Charge transfer with four strictly correlated electrons on 8 sites of a kagome lattice

A finite lattice model has four electrons, at most one per site. Along two unit vectors at 60°, the sites are A (1,0), B (2,0), C (0,1), D (2,1), E (0,2), F (1,2), G (2,2), H (0,3):

   A B
  C   D
   E F G
    H

The softened Coulomb pair energy 200/√(r² + 1) is rounded to w = 141, 100, 89, 71 at squared distances r² = 1, 3, 4, 7. For 0 ≤ x ≤ 0.7 the mean occupations are ρ = A 1 − x, B 0.3, C 0.4, D 0.3 + x, E 0.3, F 1 − x, G 0.5, H 0.2 + x. A plan is a mixture of configurations (lists of occupied sites) with these means, and V(x) is the least mean repulsion of any plan.

The pair energies are
    B   C   D   E   F   G   H
A 141 141 100 100  89  71  71
B     100 141  89 100  89  71
C          89 141 100  71  89
D             100 141 141  89
E                 141  89 141
F                     141 141
G                         100

Lower bounds. For a potential u on the sites, let c be the least of repulsion minus summed u over the 70 configurations. Averaging over a plan gives V(x) ≥ c + Σ u_i ρ_i(x), a line of slope u_D + u_H − u_A − u_F. Each u below is optimal at the stated x, and a configuration that attains c is in brackets.
1. At x = 0, u = (52, 40, 22, 58, 40, 92, 18, 0) has c = 579 − 150 = 429 (ABEG) and Σuρ = 203.2 − 86x, so V ≥ 632.2 − 86x.
2. At x = 0.7, u = (0, 48, 11, 111, 63, 111, 48, 30) has c = 601 − 222 = 379 (ADEG) and Σuρ = 212 + 30x, so V ≥ 591 + 30x.
3. Lines 1 and 2 cross at x ≈ 0.36, where u = (12, 0, 30, 59, 41, 82, 12, 1) has c = 660 − 183 = 477 (ACDF) and Σuρ = 142.2 − 34x, so V ≥ 619.2 − 34x.
4. Lines 1 and 3 cross at x = 0.25, where u = (41, 29, 22, 51, 40, 81, 11, 0) has c = 579 − 121 = 458 (ABEG) and Σuρ = 172.3 − 71x, so V ≥ 630.3 − 71x.
5. Lines 2 and 3 cross at x ≈ 0.44, where u = (0, 37, 18, 96, 66, 107, 37, 26) has c = 671 − 269 = 402 (ADEF) and Σuρ = 197.6 + 15x, so V ≥ 599.6 + 15x.
6. Lines 1 and 4 cross at x ≈ 0.13, where u = (41, 29, 22, 47, 40, 81, 7, 0) has c = 579 − 117 = 462 (ABEG) and Σuρ = 169.1 − 75x, so V ≥ 631.1 − 75x.
7. Lines 2 and 5 cross at x ≈ 0.57, where u = (0, 37, 18, 96, 70, 107, 37, 30) has c = 671 − 273 = 398 (ADEF) and Σuρ = 199.6 + 19x, so V ≥ 597.6 + 19x.

Upper bounds. At both ends, and wherever the highest line changes, a plan attains it:
x = 0: 0.4 ACFG + 0.3 ADEF + 0.2 ABFH + 0.1 ABFG costs 0.4·613 + 0.3·671 + 0.2·613 + 0.1·631 = 632.2.
Lines 1 and 6, x = 1.1/11 = 0.1: 0.3 ACFG + 0.2 ADEF + 0.2 ADFH + 0.1 ABEG + 0.1 ABFH + 0.1 BCFG costs 0.3·613 + 0.2·671 + 0.2·631 + 0.1·579 + 0.1·613 + 0.1·601 = 623.6.
Lines 6 and 4, x = 0.8/4 = 0.2: 0.3 ADFH + 0.2 ACFG + 0.2 ADEF + 0.1 ABEG + 0.1 BCFG + 0.1 BCGH costs 0.3·631 + 0.2·613 + 0.2·671 + 0.1·579 + 0.1·601 + 0.1·520 = 616.1.
Lines 4 and 3, x = 11.1/37 = 0.3: 0.3 ADFH + 0.2 ADEF + 0.2 BCGH + 0.1 ACFG + 0.1 ADEG + 0.1 BCFG costs 0.3·631 + 0.2·671 + 0.2·520 + 0.1·613 + 0.1·601 + 0.1·601 = 609.
Lines 3 and 5, x = 19.6/49 = 0.4: 0.3 ADFH + 0.2 ADEG + 0.2 BCGH + 0.1 ADEF + 0.1 BCFG + 0.1 CDFH costs 0.3·631 + 0.2·601 + 0.2·520 + 0.1·671 + 0.1·601 + 0.1·649 = 605.6.
Lines 5 and 7, x = 2/4 = 0.5: 0.3 ADFH + 0.2 ADEG + 0.1 BCDH + 0.1 BCGH + 0.1 BEFG + 0.1 CDFH + 0.1 CDGH costs 0.3·631 + 0.2·601 + 0.1·579 + 0.1·520 + 0.1·649 + 0.1·649 + 0.1·579 = 607.1.
Lines 7 and 2, x = 6.6/11 = 0.6: 0.3 ADFH + 0.3 CDGH + 0.1 ADEG + 0.1 BCDH + 0.1 BDEH + 0.1 BEFG costs 0.3·631 + 0.3·579 + 0.1·601 + 0.1·579 + 0.1·631 + 0.1·649 = 609.
x = 0.7: 0.4 CDGH + 0.3 ADFH + 0.2 BDEH + 0.1 BDEG costs 0.4·579 + 0.3·631 + 0.2·631 + 0.1·649 = 612.
Mixing neighbouring plans attains it in between, so V is exact throughout. Its greatest sag below its end-to-end chord is 15.06, and relative to that the largest gap was 36% with 2 lines, 13% with 3 or 4 and 1.9% with 5 or 6.

At a kink two potentials are optimal, so their difference stops a combination of counts n from fluctuating:
x | slope | in every optimal plan
0.1 | −86 → −75 | n(CEH) = 1
0.2 | −75 → −71 | n(DG) = 1
0.3 | −71 → −34 | 7n(CD) − 30n(AB) = −23
0.4 | −34 → 15 | 12n(BD) − 37n(AC) = −25
0.5 | 15 → 19 | n(EH) = 1
0.6 | 19 → 30 | 22n(D) + 18n(BG) + 11n(F) + 7n(AH) = 47
For any bias b between −34 and 15, V(x) − bx is least at x = 0.4.